Borromean windows of AABB and its parts, in exponential wells

Particles move in the three-dimensional continuum at zero total momentum, with H = Σkᵢpᵢ² + gΣxᵢⱼ v(rᵢⱼ), p = −i∇ and v(r) = −exp(−r). Here k = ħ²/2m is 1 for A and 1/3 for B, and x is 1.2 for AA, 1 for AB and 0.5 for BB. Like particles are bosons. For AAB, ABB and AABB, numbered as written, bound the critical g above which H has negative spectrum. Which can be bound while none of their parts is?

Bounds are rounded outwards (lower ones down, upper ones up), which can only narrow a proved window. The table's ratios come from the printed bounds, and are also rounded outwards.

Counting nodes at zero energy shows that p² + gv first binds at g₀ ∈ [1.4457, 1.4458]. So a pair binds at g₀(kᵢ + kⱼ)/x, which is in [2.409, 2.410] for AA, [1.927, 1.928] for AB and [1.927, 1.928] for BB.
If the kinetic energy T is at least Σaᵢⱼpᵢⱼ², with each pᵢⱼ conjugate to rᵢⱼ, then H ≥ 0 for g ≤ g₀ min(a/x). The naive shares (kᵢ + kⱼ)/(number of bodies − 1) drop each pair's overall motion, and Hall and Post's (kᵢ + kⱼ)(mᵢ + mⱼ)/Σm do not. Better still, take a simplex with squared edges Dᵢⱼ, put (Dⱼₗ − Dᵢₗ)/2Dᵢⱼ of each spectator's pₗ into pᵢⱼ, match T whenever pᵢ = −pⱼ and the rest vanish, and tune D until a is nearly proportional to x. Shares and their equations are exact rationals, used unrounded, and decimals of a/x are rounded down. In the other direction, a trial state has negative energy above g = ⟨T⟩/⟨−Σxv⟩.

AAB. For AA and AB, the naive a/x = (5/6, 2/3) gives 0.963, and Hall and Post's (2/3, 16/15) gives 0.963. Edges D₁₂ = 31 and D₁₃ = 23 give p₁₂ = (p₁ − p₂)/2 and p₁₃ = (p₁ − p₃)/2 − (4/23)p₂. Matching needs
a₁₂ + 0.9083 a₁₃ ≈ 2
(1/4) a₁₂ + 1.1063 a₁₃ ≈ 1.333
so T ≈ 1.139 p₁₂² + 0.9478 (p₁₃² + p₂₃²). Now a/x ≥ (0.9492, 0.9477), and nothing binds up to 1.370. A Gaussian with ⟨r²⟩ ≈ (18.3, 13.8) has ⟨T⟩ ≤ 0.4488 and ⟨Σxv⟩ ≤ −0.2160, so its energy is negative from g = 2.078.

ABB. For AB and BB, the naive a/x = (2/3, 2/3) gives 0.963, and Hall and Post's (16/21, 8/7) gives 1.101. Edges D₁₂ = 11 and D₂₃ = 8 give p₁₂ = (p₁ − p₂)/2 − (3/22)p₃ and p₂₃ = (p₂ − p₃)/2. Matching needs
(170/121) a₁₂ + (1/4) a₂₃ = 4/3
(32/121) a₁₂ + a₂₃ = 2/3
so T = (847/972) (p₁₂² + p₁₃²) + (106/243) p₂₃². Now a/x ≥ (0.8713, 0.8724), and nothing binds up to 1.259. A Gaussian with ⟨r²⟩ ≈ (16.2, 12.2) has ⟨T⟩ ≤ 0.3232 and ⟨Σxv⟩ ≤ −0.1692, so its energy is negative from g = 1.911.

AABB. For AA, AB and BB, the naive a/x = (5/9, 4/9, 4/9) gives 0.642, and Hall and Post's (5/12, 2/3, 1) gives only 0.602. Edges D₁₂ = 78, D₁₃ = 59 and D₃₄ = 41 give p₁₂ = (p₁ − p₂)/2, p₁₃ = (p₁ − p₃)/2 − (19/118)p₂ − (9/59)p₄ and p₃₄ = (p₃ − p₄)/2. Matching needs
a₁₂ + 1.7478 a₁₃ ≈ 2
(1/4) a₁₂ + 1.5408 a₁₃ + (1/4) a₃₄ ≈ 1.333
0.4829 a₁₃ + a₃₄ ≈ 0.6667
so T ≈ 0.8148 p₁₂² + 0.6781 (p₁₃² + p₁₄² + p₂₃² + p₂₄²) + 0.3392 p₃₄². Now a/x ≥ (0.6790, 0.6781, 0.6784), and nothing binds up to 0.980. A Gaussian with ⟨r²⟩ ≈ (19.5, 15.0, 10.9) has ⟨T⟩ ≤ 0.5703 and ⟨Σxv⟩ ≤ −0.3834, so its energy is negative from g = 1.488.

Sums of correlated Gaussians (their number and time in brackets) give upper bounds. The last column is the critical g relative to the g at which one of the cluster's pairs first binds, so it is at most 1.
cluster | critical g ≥ | ≤, small basis | ≤, large basis | ratio
AAB | 1.370 | 1.654 (8, 0.1 s) | 1.642 (32, 1.6 s) | [0.710, 0.853]
ABB | 1.259 | 1.526 (8, 0.1 s) | 1.514 (32, 1.5 s) | [0.653, 0.786]
AABB | 0.980 | 1.261 (10, 0.5 s) | 1.253 (48, 13 s) | [0.508, 0.651]
AAB is bound with no bound part for 1.642 < g ≤ 1.927. ABB is bound with no bound part for 1.514 < g ≤ 1.927. AABB is bound with no bound part for 1.253 < g ≤ 1.259.